A quantum dot of 23 unit cubes in three layers

Layer 1:
· A · ·
B C D ·
E F G H
I J K ·

Layer 2:
· · · ·
L M N ·
O P Q R
· · · ·

Layer 3:
· · · ·
S T U ·
· V W ·
· · · ·

Layers are stacked along z, with x to the right and y up the page. Bound the lowest eigenvalue λ of the continuum −∇² in the union of A to W, with ψ = 0 on its surface. Which shared faces matter most to the lower bound?

Bounds are rounded outwards (lower ones down, upper ones up). Gaps and losses come from the printed bounds.

Enlarging the dot lowers λ, so the enclosing 4×4×3 box gives λ ≥ π²(1/16 + 1/16 + 1/9) ≥ 2.330. The ball of the same volume 23, with a radius just under 1.7642, lies lower too (Faber–Krahn), so λ ≥ π²/1.7642² ≥ 3.171. Along a wall-to-wall chord of length ℓ, the kinetic energy is at least π²/ℓ² per unit probability. Summed over the axis-parallel chords through a point, 1/ℓ² is 1/16 + 1/16 + 1/9 = 17/72 in F; 1/16 + 1/9 + 1/9 = 41/144 in C and G; 1/9 + 1/9 + 1/9 = 1/3 in B and D; 1/16 + 1/9 + 1/4 = 61/144 in E, P and Q; 1/9 + 1/9 + 1/4 = 17/36 in L, M, N, T and U; 1/16 + 1/4 + 1/4 = 9/16 in O; and no less in A, H, I, J, K, R, S, V and W. So λ ≥ 17π²/72 ≥ 2.330.

A plane section, which costs at least its own lowest level (certified separately), can replace two of the chords. Each cube then pays for its section and for the chord normal to it.

normal | sections and their lower bounds | a cheapest cube | λ ≥
x | ACFJMPTV 3.39; DGKNQUW 3.47; BEILOS 4.48; HR 12.33 | F: 3.39 + π²/16 | 4.00
y | BCDLMNSTU 2.19; EFGHOPQRVW 2.28; IJK 10.96; A 19.73 | C: 2.19 + π²/16 | 2.80
z | ABCDEFGHIJK 2.02; LMNOPQR 3.49; STUVW 4.69 | B: 2.02 + π²/9 | 3.11

The inscribed 3×2×2 box BCDEFGLMNOPQ gives λ ≤ 11π²/18 ≤ 6.032. A better trial state mixes the normalized ground states of four boxes, each extended by zero: u₁ on BCDEFGLMNOPQ (3×2×2, level 6.032), u₂ on CDFGMNPQTUVW (2×2×3, level 6.032), u₃ on BCDEFGIJK (3×3×1, level 12.07) and u₄ on BCDLMNSTU (3×1×3, level 12.07). Where they overlap, (∫uᵢuⱼ, ∫∇uᵢ·∇uⱼ) is (0.656, 3.06) for u₁u₂; (0.486, 2.27) for u₁u₃, u₁u₄ and u₂u₄; (0.235, 0.774) for u₂u₃; (0.128, 0.422) for u₃u₄. These are rounded to the safe side, and ψ = 10u₁ + 10u₂ + u₃ + u₄ has ∫ψ² ≥ 367.316 and ∫|∇ψ|² ≤ 1995.064, so λ ≤ 5.432.

Hersch's method gives each shared face its own number p, and adds p∫ψ² over that face to the energy on one side and −p∫ψ² on the other, which changes nothing in total. Each cube then separates into intervals with these Robin coefficients at their ends (∞ at walls), and λ is at least the lowest cube's level. The table gives each interval's two coefficients and its ground state, with rounded constants and coordinates measured within the cube, and adds up the exact levels, each rounded down.

cube | x ends: ground state | y | z | level ≥
A | (∞, ∞): sin(πx) | (−3.9, ∞): sinh(3.90(1−y)) | (∞, ∞): sin(πz) | 9.86 − 15.19 + 9.86 = 4.53
B | (∞, −0.8): sin(0.759x) | (−0.1, ∞): sin(1.50(1−y)) | (∞, −0.3): sin(1.35z) | 0.57 + 2.26 + 1.82 = 4.65
C | (0.8, 0.5): cos(1.08x − 0.64) | (0, 3.9): cos(1.26y) | (∞, −0.3): sin(1.35z) | 1.15 + 1.58 + 1.82 = 4.55
D | (−0.5, ∞): sin(1.17(1−x)) | (−0.2, ∞): sin(1.43(1−y)) | (∞, −0.5): sin(1.17z) | 1.35 + 2.05 + 1.35 = 4.75
E | (∞, −0.7): sin(0.921x) | (2.5, 0.1): sin(1.20y + 0.45) | (∞, −0.1): sin(1.50z) | 0.84 + 1.45 + 2.26 = 4.55
F | (0.7, 0.4): cos(0.995x − 0.61) | (2.5, 0): cos(1.14(1−y)) | (∞, −0.1): sin(1.50z) | 0.99 + 1.30 + 2.26 = 4.55
G | (−0.4, 2.6): sin(0.810(1−x) + 0.30) | (2.7, 0.2): sin(1.28y + 0.44) | (∞, −0.1): sin(1.50z) | 0.65 + 1.64 + 2.26 = 4.55
H | (−2.6, ∞): sinh(2.57(1−x)) | (∞, ∞): sin(πy) | (∞, −0.5): sin(1.17z) | −6.61 + 9.86 + 1.35 = 4.60
I | (∞, −0.7): sin(0.921x) | (∞, −2.5): sinh(2.46y) | (∞, ∞): sin(πz) | 0.84 − 6.08 + 9.86 = 4.62
J | (0.7, 0.2): cos(0.889x − 0.67) | (∞, −2.5): sinh(2.46y) | (∞, ∞): sin(πz) | 0.78 − 6.08 + 9.86 = 4.56
K | (−0.2, ∞): sin(1.43(1−x)) | (∞, −2.7): sinh(2.67y) | (∞, ∞): sin(πz) | 2.05 − 7.16 + 9.86 = 4.75
L | (∞, −0.9): sin(0.542x) | (0.2, ∞): sin(1.69(1−y)) | (0.3, 1.8): cos(1.22z − 0.24) | 0.29 + 2.85 + 1.48 = 4.62
M | (0.9, 0.4): cos(1.06x − 0.70) | (0, ∞): cos(πy/2) | (0.3, 0.9): cos(1.01z − 0.29) | 1.12 + 2.46 + 1.02 = 4.60
N | (−0.4, ∞): sin(1.26(1−x)) | (−0.3, ∞): sin(1.35(1−y)) | (0.5, 0.8): cos(1.08z − 0.44) | 1.59 + 1.82 + 1.15 = 4.56
O | (∞, −1): x | (∞, −0.2): sin(1.43y) | (0.1, ∞): sin(1.63(1−z)) | 2.05 + 2.66 = 4.71
P | (1, 0.4): cos(1.09x − 0.74) | (∞, 0): sin(πy/2) | (0.1, 1.1): cos(0.958z − 0.10) | 1.19 + 2.46 + 0.91 = 4.56
Q | (−0.4, 2.9): sin(0.845(1−x) + 0.28) | (∞, 0.3): sin(1.74y) | (0.1, 0.9): cos(0.898z − 0.11) | 0.71 + 3.03 + 0.80 = 4.54
R | (−2.9, ∞): sinh(2.88(1−x)) | (∞, ∞): sin(πy) | (0.5, ∞): sin(1.84(1−z)) | −8.31 + 9.86 + 3.37 = 4.92
S | (∞, −1.7): sinh(1.55x) | (∞, ∞): sin(πy) | (−1.8, ∞): sinh(1.68(1−z)) | −2.42 + 9.86 − 2.82 = 4.62
T | (1.7, 0.3): cos(1.20x − 0.96) | (0.3, ∞): sin(1.74(1−y)) | (−0.9, ∞): sin(0.542(1−z)) | 1.44 + 3.03 + 0.29 = 4.76
U | (−0.3, ∞): sin(1.35(1−x)) | (−0.1, ∞): sin(1.50(1−y)) | (−0.8, ∞): sin(0.759(1−z)) | 1.82 + 2.26 + 0.57 = 4.65
V | (∞, 0.4): sin(1.79x) | (∞, −0.3): sin(1.35y) | (−1.1, ∞): sinh(0.553(1−z)) | 3.20 + 1.82 − 0.31 = 4.71
W | (−0.4, ∞): sin(1.26(1−x)) | (∞, 0.1): sin(1.63y) | (−0.9, ∞): sin(0.542(1−z)) | 1.59 + 2.66 + 0.29 = 4.54

Hence λ ≥ 4.53, set by A, which beats the planes' 4.00. Subdividing tightens this. Each row below uses the optimal p on its grid for the lower bound, and Rayleigh–Ritz with piecewise triquadratic functions for the upper one. Graded parts grow as 1:3:5 from both ends.

parts per side | numbers p | functions | lower | upper | gap/upper | time
1 | 39 | 85 | 4.61 | 4.95 | 6.9% | 8 ms
2 equal | 432 | 1035 | 4.70 | 4.88 | 3.7% | 50 ms
4 equal | 3936 | 9943 | 4.774 | 4.860 | 1.8% | 0.9 s
4 graded | 3936 | 9943 | 4.795 | 4.855 | 1.2% | 1.1 s
6 graded | 13824 | 35555 | 4.820 | 4.851 | 0.64% | 14 s

The undivided cubes give 4.610 with optimal p. Here one face at a time is held at p = 0, a plain Neumann cut, and the others are re-optimized.

face | size of its best p | λ ≥ | loss
A–C | 3.89 | 4.453 | 0.157
F–J | 2.50 | 4.464 | 0.146
Q–R | 2.95 | 4.484 | 0.126
P–V | 1.15 | 4.505 | 0.105
O–P | 1.06 | 4.507 | 0.103
M–T | 0.96 | 4.520 | 0.090
G–K | 2.71 | 4.523 | 0.087
L–M | 0.90 | 4.524 | 0.086
G–H | 2.61 | 4.548 | 0.062
E–I | 2.54 | 4.568 | 0.042
L–S | 1.80 | 4.569 | 0.041
B–C | 0.86 | 4.570 | 0.040
Q–W | 0.87 | 4.570 | 0.040
S–T | 1.70 | 4.574 | 0.036

No other face costs more than the last row.